Exactly solvable pieces for the mixed-spin (3/2, 1/2) Heisenberg model on the square-kagome lattice with centred triangles, J = (1, 1/2, 1/3, 1)

Spins 3/2 (A sites) and 1/2 (B and C sites) sit on the infinite square-kagome lattice with centred triangles. Its 2D cell has ten sites (A1, A2, B1 to B4, C1 to C4), and B3(0,−1) is B3 shifted by (0,−1) cells. Each cell's 24 bonds form four symmetry classes:
class 1, J₁ = 1: A1–B1, A1–B2, A1–B3(0,−1), A1–B4(0,−1), A2–B1(1,0), A2–B2, A2–B3, A2–B4(1,0) (making a connected net)
class 2, J₂ = 1/2: B1–B2, B1–B4, B2–B3, B3–B4 (making squares)
class 3, J₃ = 1/3: A1–C1, A1–C2(0,−1), A2–C3(1,0), A2–C4 (spokes, making three-site paths)
class 4, J₄ = 1: B1–C1, B1–C3, B2–C1, B2–C4, B3–C2, B3–C4, B4–C2, B4–C3 (spokes, making octagons)
H = Σ J Sᵢ·Sⱼ counts each bond once, with ħ = 1. Bound the ground-state energy per site, e.

Decimal bounds are rounded outwards (lower ones down, upper ones up). Gaps and percentages come from the printed numbers.

Let cₖ be the mean of ⟨S·S⟩ over class k. The classes have 4/5, 2/5, 2/5 and 4/5 bonds per site, so e = (4/5)c₁ + (1/5)c₂ + (2/15)c₃ + (4/5)c₄. An operator inequality on a small piece, averaged over its symmetry copies, constrains c₁, c₂, c₃ and c₄ in any state. Minimizing e under such constraints gives a lower bound. A piece's sites are numbered as listed, and a sum of spins shares its letter with its quantum number.

Single bonds allow −5/4 ≤ c₁, c₃ ≤ 3/4 for spins 1/2 and 3/2 and −3/4 ≤ c₂, c₄ ≤ 1/4 for spins 1/2 and 1/2, so e ≥ −23/12, with the optimum c = (−5/4, −3/4, −5/4, −3/4).

Stars.
(a) On the three-arm star {C1, B1, B2, A1}, K = S₂+S₃+S₄ and T = S₁+K give S₁·K = (1/2)T(T+1) − (1/2)K(K+1) − 3/8, with minimum −7/4 at (K, T) = (5/2, 2) (next −5/4 at (3/2, 1), then −3/4 at (1/2, 0)). Its bonds 1–4 (class 3) and 1–2, 1–3 (class 4) give c₃ + 2c₄ ≥ −7/4, which the last optimum's −11/4 violates.
(b) On the four-arm star {B1, C1, C3, A1, A2(−1,0)}, K = S₂+S₃+S₄+S₅ and T = S₁+K give S₁·K = (1/2)T(T+1) − (1/2)K(K+1) − 3/8, with minimum −5/2 at (K, T) = (4, 7/2) (next −2 at (3, 5/2), then −3/2 at (2, 3/2)). Its bonds 1–4, 1–5 (class 1) and 1–2, 1–3 (class 4) give 2c₁ + 2c₄ ≥ −5/2, which the last optimum's −4 violates.
(c) On the six-arm star {A1, B1, B2, C1, B3(0,−1), B4(0,−1), C2(0,−1)}, K = S₂+…+S₇ and T = S₁+K give S₁·K = (1/2)T(T+1) − (1/2)K(K+1) − 15/8, with minimum −6 at (K, T) = (3, 3/2) (next −9/2 at (2, 1/2), then −7/2 at (3, 5/2)). Its bonds 1–2, 1–3, 1–5, 1–6 (class 1) and 1–4, 1–7 (class 3) give 4c₁ + 2c₃ ≥ −6, which the last optimum's −15/2 violates.
(d) On the six-arm star {B1, B2, B4, C1, C3, A1, A2(−1,0)}, K = S₂+…+S₇ and T = S₁+K give S₁·K = (1/2)T(T+1) − (1/2)K(K+1) − 3/8, with minimum −3 at (K, T) = (5, 9/2) (next −5/2 at (4, 7/2), then −2 at (3, 5/2)). Its bonds 1–6, 1–7 (class 1), 1–2, 1–3 (class 2) and 1–4, 1–5 (class 4) give 2c₁ + 2c₂ + 2c₄ ≥ −3, which the last optimum's −11/2 violates.
By (a), (b), (c) and (d), e = (1/15)(c₃ + 2c₄) + (7/30)(2c₁ + 2c₄) + (1/30)(4c₁ + 2c₃) + (1/10)(2c₁ + 2c₂ + 2c₄) ≥ −7/60 − 7/12 − 1/5 − 3/10 = −6/5, now at c = (−15/16, −1/4, −9/8, −5/16).

Simplices.
(e) On the tetrahedron {B1, B2, C1, A1}, T = S₁+S₂+S₃+S₄ gives S₁·S₂ + S₁·S₃ + S₁·S₄ + S₂·S₃ + S₂·S₄ + S₃·S₄ = (1/2)T(T+1) − 3, with minimum −3 at T = 0 (next −2 at 1, then 0 at 2). Its bonds 1–4, 2–4 (class 1), 1–2 (class 2), 3–4 (class 3) and 1–3, 2–3 (class 4) give 2c₁ + c₂ + c₃ + 2c₄ ≥ −3, which the last optimum's −31/8 violates.
By (b), (d) and (e), e = (7/30)(2c₁ + 2c₄) + (1/30)(2c₁ + 2c₂ + 2c₄) + (2/15)(2c₁ + c₂ + c₃ + 2c₄) ≥ −7/12 − 1/10 − 2/5 = −13/12, now at c = (−1, −1/4, −1/4, −1/4).

Complete multipartite pieces gain nothing, as c = (−1, −1/4, −1/4, −1/4) still satisfies all 3 inequalities kept for these pieces, which aren't listed here.

Pieces with weighted inner bonds.
(f) On the bow tie {B1, C1, A1, C3, A2(−1,0)}, K = S₂+S₃, L = S₄+S₅, M = K+L and T = S₁+M give 4S₁·M + S₄·S₅ + S₂·S₃ = 2T(T+1) − 2M(M+1) + (1/2)L(L+1) + (1/2)K(K+1) − 6, with minimum −17/2 at (K, L, M, T) = (1, 1, 2, 3/2), (1, 2, 3, 5/2) and (2, 2, 4, 7/2) (next −13/2), up to swapping like groups of sites. Its bonds 1–3, 1–5 (class 1), 2–3, 4–5 (class 3) and 1–2, 1–4 (class 4), counted with their weights, give 8c₁ + 2c₃ + 8c₄ ≥ −17/2, which the last optimum's −21/2 violates.
(g) On the 7-site piece {B1, B2, C1, A1, B4, C3, A2(−1,0)}, K = S₂+S₃+S₄, L = S₅+S₆+S₇, M = K+L and T = S₁+M give 5S₁·M + S₅·S₆ + S₅·S₇ + S₆·S₇ + S₂·S₃ + S₂·S₄ + S₃·S₄ = (5/2)T(T+1) − (5/2)M(M+1) + (1/2)L(L+1) + (1/2)K(K+1) − 57/8, with minimum −23/2 at (K, L, M, T) = (3/2, 3/2, 3, 5/2), (3/2, 5/2, 4, 7/2) and (5/2, 5/2, 5, 9/2) (next −21/2 at (1/2, 3/2, 2, 3/2) and (1/2, 5/2, 3, 5/2)), up to swapping like groups of sites. Its four class-1, two class-2, two class-3 and four class-4 bonds, counted with their weights, give 12c₁ + 10c₂ + 2c₃ + 12c₄ ≥ −23/2, which the last optimum's −18 violates.
By (b), (f) and (g), e = (7/75)(2c₁ + 2c₄) + (7/150)(8c₁ + 2c₃ + 8c₄) + (1/50)(12c₁ + 10c₂ + 2c₃ + 12c₄) ≥ −7/30 − 119/300 − 23/100 = −43/50, now at c = (−31/40, 1/5, 3/4, −19/40).

Trial states give upper bounds.
Put B1, B2, B3 and B4 down and A1, A2, C1, C2, C3 and C4 up in every cell. Then 8 of 8, 0 of 4, 0 of 4 and 8 of 8 bonds are antiparallel, so c = (−3/4, 1/4, 3/4, −1/4) and e ≤ −13/20 = −0.65.
On each antiparallel bond, with i up and j down, now apply exp(−2iθ SˣᵢSʸⱼ), and write s = sin θ, u = cos θ. These gates commute, and a partner of spin S shortens a site's mean spin by u^(2S). Summing 2S over a site's partners gives m = 4 (A1, A2), 8 (B1, B2, B3, B4) and 2 (C1, C2, C3, C4). With g = uᵐ⁻¹, a gated bond's ⟨S·S⟩ is multiplied by gᵢgⱼ + s(gᵢ + gⱼ), and any other's by u^(2S) for each partner that its ends don't share:
  c₁ = −(3/4)u¹⁰ − (3/4)su³ − (3/4)su⁷
  c₂ = (1/4)u⁸
  c₃ = (3/4)u²
  c₄ = −(1/4)u⁸ − (1/4)su − (1/4)su⁷
At s = 0.2, c ≈ (−0.8826, 0.2123, 0.72, −0.3047) and e ≤ −0.8113.

Each row keeps the pieces above it, except in the last column. Gaps run from the exact fractions above to the −0.8113 of the gated state, relative to its magnitude.
pieces added | inequalities kept for these pieces (the strongest for each left side) | e ≥ | gap | e ≥ from these and single bonds
single bonds | 8 | −1.9167 | 136% | −1.9167
stars | 23 | −1.2000 | 48% | −1.2000
simplices | 4 | −1.0834 | 34% | −1.3167
complete multipartite pieces | 3 | −1.0834 | 34% | −1.4334
pieces with weighted inner bonds | 133 | −0.8600 | 6.0% | −0.8600
The last column also rests on:
  c₂ + 2c₄ ≥ −3/4, from equal weights on the triangle {B1, B2, C1}
  c₁ + c₂ + c₃ + c₄ ≥ −3, from equal weights on the square {B2, C1, B1, A1} (opposite corners first)
  2c₁ + 2c₄ ≥ −3, from equal weights on the square {B1, B2, C1, A1} (opposite corners first)
  4c₂ ≥ −2, from equal weights on the square {B1, B3, B2, B4} (opposite corners first)
  for simplices, e = (8/15)c₁ + (1/5)(−c₂) + (4/15)(c₂ + 2c₄) + (2/15)(2c₁ + c₂ + c₃ + 2c₄) ≥ −2/3 − 1/20 − 1/5 − 2/5 = −79/60
  for complete multipartite pieces, e = (2/15)(c₁ + c₂ + c₃ + c₄) + (1/3)(2c₁ + 2c₄) + (1/60)(4c₂) ≥ −2/5 − 1 − 1/30 = −43/30
  for pieces with weighted inner bonds, e = (7/150)(−c₃) + (7/100)(8c₁ + 2c₃ + 8c₄) + (1/50)(12c₁ + 10c₂ + 2c₃ + 12c₄) ≥ −7/200 − 119/200 − 23/100 = −43/50
Of the inequalities kept in all rows together, 152 aren't printed above, as no bound in the table needs them.

So −0.8600 ≤ e ≤ −0.8113. The gated state leaves slack 0.1254 in (b), 0.4416 in (f) and 0.8154 in (g). Multiplied by 7/75, 7/150 and 1/50, that is 24%, 42% and 33% of the gap of 0.0487 (99% in all, owing to rounding). With e ≤ −0.8113, single bonds and the lettered inequalities force c₁ ≤ −0.246; c₂ ≥ 0.095; c₃ ≥ −0.294.

Varying J₃ alone also uses:
  4c₁ + 2c₂ + 2c₃ + 4c₄ ≥ −9/2, from weights 1 (1–2, 1–3, 1–4, 1–5, 1–6, 1–7, 2–3, 2–4, 3–4, 5–6, 5–7, 6–7) on the 7-site piece {A1, B1, B2, C1, B3(0,−1), B4(0,−1), C2(0,−1)}
  8c₁ + 6c₂ + 2c₃ + 8c₄ ≥ −15/2, from weights 3 (1–2, 1–3, 1–4, 1–5, 1–6, 1–7) and 1 (2–3, 2–4, 3–4, 5–6, 5–7, 6–7) on the 7-site piece {B1, B2, C1, A1, B4, C3, A2(−1,0)}
The bound is then a broken line:
J₃ | optimal c | e ≥
0 to 9/20 | (−1, 1/5, 3/4, −1/4) | −24/25 + (3/10)J₃
9/20 to 1/2 | (−17/24, 1/6, 5/12, −11/24) | −9/10 + (1/6)J₃
1/2 to 3/4 | (−59/60, 1/6, −7/12, 1/15) | −7/10 − (7/30)J₃
3/4 to 1 | (−3/4, 1/4, −3/4, −1/8) | −13/20 − (3/10)J₃
1 to 2 | (−3/4, 1/4, −5/4, 1/8) | −9/20 − (1/2)J₃